A metal ion with 10 nuclei, in a field

An electron spin 1/2 has H = 20 Sᶻ + Σ A S·I (model values, MHz) with 4 × ³¹P (I = 1/2, A = 4), 2 × ³¹P (I = 1/2, A = 3), 1 × ³¹P (I = 1/2, A = 1), 2 × ¹H (I = 1/2, A = −2) and 1 × ⁵⁹Co (I = 7/2, A = −5). Bound the lowest energy E at M = Sᶻ + Σ Iᶻ = −11/2, −1/2 and 5/2.

Bounds are rounded outwards (lower ones down, upper ones up), and the pieces' minima and the coefficients in Hψ/ψ are rounded down. Gains and percentages come from the printed bounds.

A star of bonds has no sign problem, so by Perron–Frobenius each group's total spin K is maximal in the lowest state, K = (2, 1, 1/2, 1, 7/2). Give each a piece A S·K + βSᶻ − μm, with m = Sᶻ + Kᶻ. These sum to H − μM if Σβ = 20 + 4μ, and then E ≥ μM + the sum of their minima. Their lower Breit–Rabi levels are −A/4 − μm − ½√(A²(K+½)² + 2Aβm + β²), or AK/2 ± β/2 − μm in the stretched states m = ±(K+½). With μ = 0, β = (11, 7, 2, 0, 0) gives E ≥ −10.395 − 5.500 − 1.369 − 1.000 − 8.750 = −27.014 at every M.

Barta's bound is E ≥ min Hψ/ψ for any ψ > 0, with the off-diagonal elements made negative. View a group as 2K qubits with n up, and take ψ = Π zⁿ. To the diagonal energy, flip-flops add −Σ|A|z(2K − n)/2 with the electron up, and −Σ|A|n/(2z) with it down.

M = −11/2. The basis state Sᶻ = −1/2, Kᶻ = (1, −1, −1/2, −1, −7/2) gives E ≤ −(20 + 4×1 − 3×1 − 1×1/2 + 2×1 + 5×7/2)/2 = −20. With μ = −2.1 the minima are:
  A = 4, β = 18.19, at m = −1/2: −1 − 1.05 − ½√(10² − 72.76 + 18.19²) ≥ −11.512
  A = 3, β = 8.39, at m = −1/2: −0.75 − 1.05 − ½√(4.5² − 25.17 + 8.39²) ≥ −5.846
  A = 1, β = −1.44, at m = −1 (stretched): 0.25 + 0.72 − 2.1 ≥ −1.130
  A = −2, β = −3.45, at m = −3/2 (stretched): −1 + 1.725 − 3.15 ≥ −2.425
  A = −5, β = −10.09, at m = −3: 1.25 − 6.3 − ½√(20² − 302.7 + 10.09²) ≥ −12.106
So E ≥ −11.512 − 5.846 − 1.130 − 2.425 − 12.106 + 11.55 = −21.469. With z = (2.6, 1.2, 0.22, 0.27, 0.48), Hψ/ψ is at least:
  electron up, Σn = 2: −19.45 + 7.2n₁ + 3.3n₂ + 0.61n₃ − 0.73n₄ − 1.3n₅, least at (0, 0, 0, 0, 2): −22.05
  electron down, Σn = 3: −14 − 2.77n₁ − 2.75n₂ − 2.773n₃ − 2.704n₄ − 2.709n₅, least at (2, 0, 1, 0, 0): −22.313
So E ≥ −22.313 by Barta. Diagonalizing 42 states certifies [−21.11043, −21.11042], with ⟨Kᶻ⟩ ≈ (0.47, −0.63, −0.50, −0.99, −3.40).

M = −1/2. The basis state Sᶻ = −1/2, Kᶻ = (2, 1, 1/2, 0, −7/2) gives E ≤ −(20 + 4×2 + 3×1 + 1×1/2 + 5×7/2)/2 = −24.5. With μ = 0.45 the minima are:
  A = 4, β = 7.9, at m = 3/2: −1 − 0.675 − ½√(10² + 94.8 + 7.9²) ≥ −9.694
  A = 3, β = 5.8, at m = 1/2: −0.75 − 0.225 − ½√(4.5² + 17.4 + 5.8²) ≥ −5.197
  A = 1, β = 1.7, at m = 0: −0.25 − ½√(1² + 1.7²) ≥ −1.237
  A = −2, β = 2.1, at m = −3/2 (stretched): −1 − 1.05 + 0.675 ≥ −1.375
  A = −5, β = 4.3, at m = −4 (stretched): −8.75 − 2.15 + 1.8 ≥ −9.100
So E ≥ −9.694 − 5.197 − 1.237 − 1.375 − 9.100 − 0.225 = −26.828. With z = (2.1, 2.1, 2.1, 1.5, 1.2), Hψ/ψ is at least:
  electron up, Σn = 7: −34.15 + 6.2n₁ + 4.65n₂ + 1.55n₃ + 0.5n₄ + 0.5n₅, least at (0, 0, 0, 2, 5): −30.65
  electron down, Σn = 8: −14 − 2.953n₁ − 2.215n₂ − 0.739n₃ + 0.333n₄ + 0.416n₅, least at (4, 2, 1, 1, 0): −30.648
So E ≥ −30.65 by Barta. Diagonalizing 173 states certifies [−25.1945, −25.1944], with ⟨Kᶻ⟩ ≈ (1.94, 0.98, 0.50, −0.10, −3.33).

M = 5/2. The basis state Sᶻ = −1/2, Kᶻ = (2, 1, 1/2, 1, −3/2) gives E ≤ −(20 + 4×2 + 3×1 + 1×1/2 − 2×1 + 5×3/2)/2 = −18.5. With μ = 1.2 the minima are:
  A = 4, β = 3, at m = 3/2: −1 − 1.8 − ½√(10² + 36 + 3²) ≥ −8.821
  A = 3, β = 3.2, at m = 1/2: −0.75 − 0.6 − ½√(4.5² + 9.6 + 3.2²) ≥ −4.516
  A = 1, β = 1.1, at m = 0: −0.25 − ½√(1² + 1.1²) ≥ −0.994
  A = −2, β = 4.1, at m = 1/2: 0.5 − 0.6 − ½√(3² − 8.2 + 4.1²) ≥ −2.199
  A = −5, β = 13.4, at m = −2: 1.25 + 2.4 − ½√(20² + 268 + 13.4²) ≥ −10.907
So E ≥ −8.821 − 4.516 − 0.994 − 2.199 − 10.907 + 3 = −24.437. With z = (1.77, 2.38, 9.14, 6.07, 3.03), Hψ/ψ is at least:
  electron up, Σn = 10: −77.035 + 5.54n₁ + 5.07n₂ + 5.07n₃ + 5.07n₄ + 5.075n₅, least at (0, 2, 1, 2, 5): −26.31
  electron down, Σn = 11: −14 − 3.13n₁ − 2.131n₂ − 0.555n₃ + 0.835n₄ + 1.674n₅, least at (4, 2, 1, 2, 2): −26.319
So E ≥ −26.319 by Barta. Diagonalizing 138 states certifies [−21.453, −21.452], with ⟨Kᶻ⟩ ≈ (1.86, 0.95, 0.49, 0.84, −1.23).

Each bound's distance from the upper end of E's enclosure, relative to that end's gain below the basis state. The last two bounds optimize a log ψ that is quadratic in the n's:
M | gain | pieces | Barta | quadratic, lower | quadratic, upper
−11/2 | 1.11042 | 32% | 108% | −21.1137 (0.30%) | −21.11028 (0.013%)
−1/2 | 0.6944 | 235% | 786% | −25.625 (62%) | −25.1899 (0.65%)
5/2 | 2.952 | 101% | 165% | −22.17 (24%) | −21.438 (0.47%)